Bottom of the lowest band, from local energies, in a body-centred cubic lattice with space group Ia3̄d

A particle in the infinite continuum has H = −∇² + V, where

V = −2.5 C₁ − 0.8 C₂
C₁ = sin 2x cos y sin z + cyclic
C₂ = cos(2x + 2y) + cos(2x − 2y) + cyclic

Lengths are in units of a/2π and energies of (2πħ/a)²/2m, for a cube of side a. Reciprocal vectors G = (h, j, l) have integer entries with h + j + l even, and |G|² = h² + j² + l². Bound the least energy E₀, which is measured from V's mean. “+ cyclic” adds the two images, under x → y → z → x, of all the terms before it in its sum.

Bounds are rounded outwards (lower ones down, upper ones up). Percentages come from the printed numbers.

Term by term V ≥ −(2.5×3 + 0.8×6) = −12.3, and subdividing the cell proves V ≥ v = −4.81. To improve on E₀ ≥ −4.81, write H = (∇ + ∇S)†·(∇ + ∇S) + ε, with S real and periodic. Here ε = V + ∇²S − |∇S|² is the local energy of exp(−S). The first term is nonnegative and annihilates exp(−S), so min ε ≤ E₀ ≤ max ε (Barta).

Build S from C₁ and C₂. Each symmetrized wave C below has −∇²C = tC, so its coefficient in ∇Cᵢ·∇Cⱼ is that in CᵢCⱼ times (tᵢ + tⱼ − t)/2.

wave | t | size at most
C₁ | 6 | 3
C₂ | 8 | 6
C₃ = sin 3x sin 2y cos z − cos 3x sin y sin 2z + cyclic | 14 | 6
C₄ = cos 4x + cos 4y + cos 4z | 16 | 3
C₅ = cos 4x cos 2y − cos 4x cos 2z + cyclic | 20 | 6
C₆ = cos 3x sin 3y sin 2z + cyclic | 22 | 3
C₇ = cos 4x cos 2y cos 2z + cyclic | 24 | 3
C₈ = sin 4x cos 3y sin z + sin 4x cos y sin 3z + cyclic | 26 | 6
C₉ = cos(4x + 4y) + cos(4x − 4y) + cyclic | 32 | 6

C₁² = 3/8 + (1/4) C₁ − (1/16) C₂ + (1/4) C₃ − (1/8) C₄ − (1/8) C₅ − (1/4) C₆ + (1/8) C₇, so |∇C₁|² = 9/4 + (3/4) C₁ − (1/8) C₂ − (1/4) C₃ + (1/4) C₄ + (1/2) C₅ + (5/4) C₆ − (3/4) C₇
C₁C₂ = −(1/2) C₁ + (1/2) C₃ + (1/2) C₆ + (1/2) C₈, so ∇C₁·∇C₂ = −2 C₁ − 2 C₆ − 3 C₈
C₂² = 3 + 2 C₂ + 2 C₄ + 4 C₇ + (1/2) C₉, so |∇C₂|² = 24 + 8 C₂ − 16 C₇ − 4 C₉

For S = s₁C₁ + s₂C₂, ε has mean −2.25 s₁² − 24 s₂², and its terms include C₁ times −2.5 − 6 s₁ − 0.75 s₁² + 4 s₁s₂ and C₂ times −0.8 − 8 s₂ + 0.125 s₁² − 8 s₂².

The coefficients −5/12 and −0.1 would make ∇²S cancel V. Tuned for a term-by-term estimate, S = −0.4 C₁ − 0.11 C₂ gives
ε = −0.6504 − 0.044 C₁ + 0.0032 C₂ + 0.04 C₃ − 0.04 C₄ − 0.08 C₅ − 0.024 C₆ + 0.3136 C₇ + 0.264 C₈ + 0.0484 C₉.
The waves add up to at most 3.8784 in size, so E₀ ≥ −4.529.

Tuned for the true minimum, S = −0.32 C₁ − 0.088 C₂ gives
ε = −0.416256 − 0.54416 C₁ − 0.145152 C₂ + 0.0256 C₃ − 0.0256 C₄ − 0.0512 C₅ − 0.01536 C₆ + 0.200704 C₇ + 0.16896 C₈ + 0.030976 C₉.
Subdivision proves −1.077 ≤ ε ≤ 0.78 everywhere.

Since min ε is concave in S, it can be maximized numerically, and then proved by subdivision. The listed waves join S in order of their terms' sizes in the last ε above. The shortfall is measured from the upper end of −0.6219 ≤ E₀ ≤ −0.6218, which Ritz's method and a Schur complement give in 659 fully symmetric functions (the ground state is positive, so it has that symmetry).

waves in S | rounded coefficients of C₁, C₂ | E₀ ≥ | relative shortfall | time
C₁ and C₂ | −0.32, −0.088 | −1.077 | 73% | 2.8 s
+ C₇, C₈ | −0.37, −0.096 | −0.855 | 38% | 0.6 s
+ C₃, C₅, C₉ | −0.38, −0.10 | −0.732 | 18% | 0.7 s
+ C₄, C₆ | −0.38, −0.10 | −0.699 | 12% | 0.9 s

The dual of the first row minimizes the energy over densities subject only to the uncertainty relation ⟨−∇²⟩ ≥ 9 ⟨C₁⟩²/⟨9/4 + (3/4) C₁ − (1/8) C₂ − (1/4) C₃ + (1/4) C₄ + (1/2) C₅ + (5/4) C₆ − (3/4) C₇⟩ and those for other mixtures of C₁ and C₂. These means are uncertified:

mean of | relaxed density | ground state
C₁ | 0.40 | 0.27
C₂ | 1.0 | 0.7
−∇² | 0.74 | 0.59

Second-order perturbation theory gives −2.5²×(3/8)/6 − 0.8²×3/8 ≈ −0.6306, which is provably too low, by about 1.4% of |E₀|.